Cutting a C₂₀H₁₂ hydrocarbon with one square and four hexagons into fragments: lower bounds in the Hubbard model

The molecule is C₂₀H₁₂, with the SMILES C1=CC=C2C3=C(C=CC2=C1)C1=C2C=CC=CC2=CC=C31. Its 20 carbons, numbered in that order, have one π orbital each, and the 24 bonds are 1–2–…–10, 11–12–…–20, 1–10, 4–9, 5–20, 6–11, 11–20 and 12–17. The Hamiltonian is H = −t Σ hᵢⱼ + U Σ nᵢ↑nᵢ↓, where hᵢⱼ = Σσ (c†ᵢσ cⱼσ + h.c.) hops along a bond. Here t = 1 and U = 4, so energies are in units of t.

We bound E₀, the lowest energy of this finite lattice model with 20 π electrons, using interacting pieces of at most six atoms.

Bounds are rounded outwards (lower ones down, upper ones up), unless marked “about”. Gaps and percentages come from the printed numbers.

From above, the best determinant found, which breaks spin symmetry with |n↑ − n↓| up to 0.77, gives −10.940 and a matrix-product state of bond dimension 300 gives E₀ ≤ −13.199, with a hopping energy of −22.4. For a lower bound, put xᵢ = nᵢ − 1 and qᵢ = xᵢ²/2. Since Σxᵢ = 0, the on-site terms equal 4Σqᵢ. If H is cut into pieces, E₀ is at least the sum of their lowest eigenvalues, each taken over all electron numbers N and spins S (Anderson's bound).

Start with the bonds. Each term is shared equally among those of the 24 pieces that contain it. Like pieces share a row.

piece | how many | N, S | energy ≥
−h₁₂ + 2(q₁ + q₂) | 8 | 2, 0 | −1.2361
−h₃₄ + 2q₃ + (4/3)q₄ | 8 | 2, 0 | −1.3334
−h₄₅ + (4/3)(q₄ + q₅) | 8 | 2, 0 | −1.4416

So E₀ ≥ −8×1.2361 − 8×1.3334 − 8×1.4416 = −32.0888. The pieces' ground states disagree: ⟨q₄⟩ is 0.154 in {3, 4} but 0.171 in {4, 9} (the symmetry-averaged trial state has 0.133). Moving a little of a term to the piece where it contributes the higher energy raises the sum.

The next table tunes the shares, then adds a free-electron piece that spans the whole graph (its minimum is −Σ|one-electron levels|), and then lets overlapping pieces trade terms Sᵢ·Sⱼ, xᵢxⱼ and longer hops that cancel in the sum.

pieces | how many | atoms in each | equal | tuned | free piece | trades | gap/hopping energy | seconds
bonds | 24 | 2 | −32.09 | −32.01 | −23.26 | −23.26 | 45% | 2.7
stars (an atom and its neighbours) | 20 | 3–4 | −18.92 | −16.49 | −16.49 | −16.44 | 14% | 3.9
connected triples | 36 | 3 | −21.12 | −19.30 | −18.33 | −18.29 | 23% | 8.0
squares and hexagons | 5 | 4–6 | −17.55 | −17.28 | −16.82 | −16.69 | 16% | 5.4
connected sets of four | 61 | 4 | −20.82 | −16.09 | −16.09 | −15.43 | 10% | 41
bonds with all their neighbours | 24 | 4–6 | −18.40 | −15.52 | −15.52 | −14.79 | 7.1% | 59

For the bonds with all their neighbours, the three steps remove 55%, 0% and 14% of the equal shares' gap. The stars end above the squares and hexagons, although the latter have up to six atoms. Without the free piece, the tuned bonds do worse than simply dropping U, which gives about −27.82.

Here is a whole certificate on the bonds with all their neighbours, with the shares from the column “tuned” rounded. Four pieces are left with no terms. Copies are images under the twofold symmetry of H. A piece's slack is its mean in the symmetry-averaged trial state less its bound.

piece | copies | N, S | energy ≥ | slack
−0.05h₂₃ + 0.1(q₂ + q₃) | 2 | 2, 0 | −0.062 | 0.027
−0.9h₁₂ − 0.45h₁,₁₀ − 0.55h₂₃ + 3.05q₁ + 3.55q₂ + 0.7q₃ + 0.3q₁₀ | 2 | 4, 0 | −1.299 | 0.142
−0.1h₁₂ − 0.15h₁,₁₀ − 0.05h₉,₁₀ + 0.6q₁ + 0.1q₂ − 0.05q₉ + 0.5q₁₀ | 2 | 4, 0 | −0.212 | 0.027
−0.4h₁,₁₀ − 0.35h₄₉ − 0.55h₈₉ − 0.8h₉,₁₀ + 0.35q₁ − 0.1q₄ + 0.6q₈ + 3.35q₉ + 3.05q₁₀ | 2 | 4, 0 or 6, 0 | −1.321 | 0.212
−0.4h₂₃ − h₃₄ − 0.8h₄₅ − 0.55h₄₉ + 0.25q₂ + 3.2q₃ + 4.3q₄ + 0.6q₅ − 0.1q₉ | 2 | 4, 0 or 6, 0 | −1.830 | 0.280
−0.1h₄₅ − 0.3h₅₆ − 0.25(h₅,₂₀ + h₆,₁₁) − 0.15(h₆₇ + h₁₁,₂₀) − 0.1q₄ + 1.25(q₅ + q₆) + 0.05q₇ + 0.45q₁₁ + 0.35q₂₀ | 2 | 5, 1/2 or 7, 1/2 | −0.698 | 0.157
−0.1h₄₅ − 0.25(h₅₆ + h₁₁,₂₀) − 0.3h₅,₂₀ − 0.15(h₆,₁₁ + h₁₉,₂₀) − 0.1q₄ + 1.25(q₅ + q₂₀) + 0.35q₆ + 0.45q₁₁ + 0.05q₁₉ | 2 | 5, 1/2 or 7, 1/2 | −0.698 | 0.140
−0.1(h₄₉ + h₇₈) − 0.25h₈₉ − 0.15h₉,₁₀ + 0.1q₇ + 0.95q₈ + q₉ + 0.15q₁₀ | 2 | 5, 1/2 | −0.356 | 0.061
−0.05(h₅₆ + h₆,₁₁) − 0.1(h₆₇ + h₇₈) + 0.25q₆ + 0.5q₇ + 0.1q₈ | 2 | tie, 4 to 6 electrons | −0.232 | 0.048
−0.6h₆₇ − 0.8h₇₈ − 0.2h₈₉ + 0.55q₆ + 3.3q₇ + 2.35q₈ − 0.2q₉ | 2 | 4, 0 | −1.142 | 0.157

So E₀ ≥ −2×0.062 − 2×1.299 − 2×0.212 − 2×1.321 − 2×1.830 − 2×0.698 − 2×0.698 − 2×0.356 − 2×0.232 − 2×1.142 = −15.700. The slacks of all copies add up to 2.502, which is this certificate's gap up to rounding, and 22% of that lies in the piece on {2, 3, 4, 5, 9} and its image. The best entry in the table of all the cuts gives −14.79 ≤ E₀ ≤ −13.199.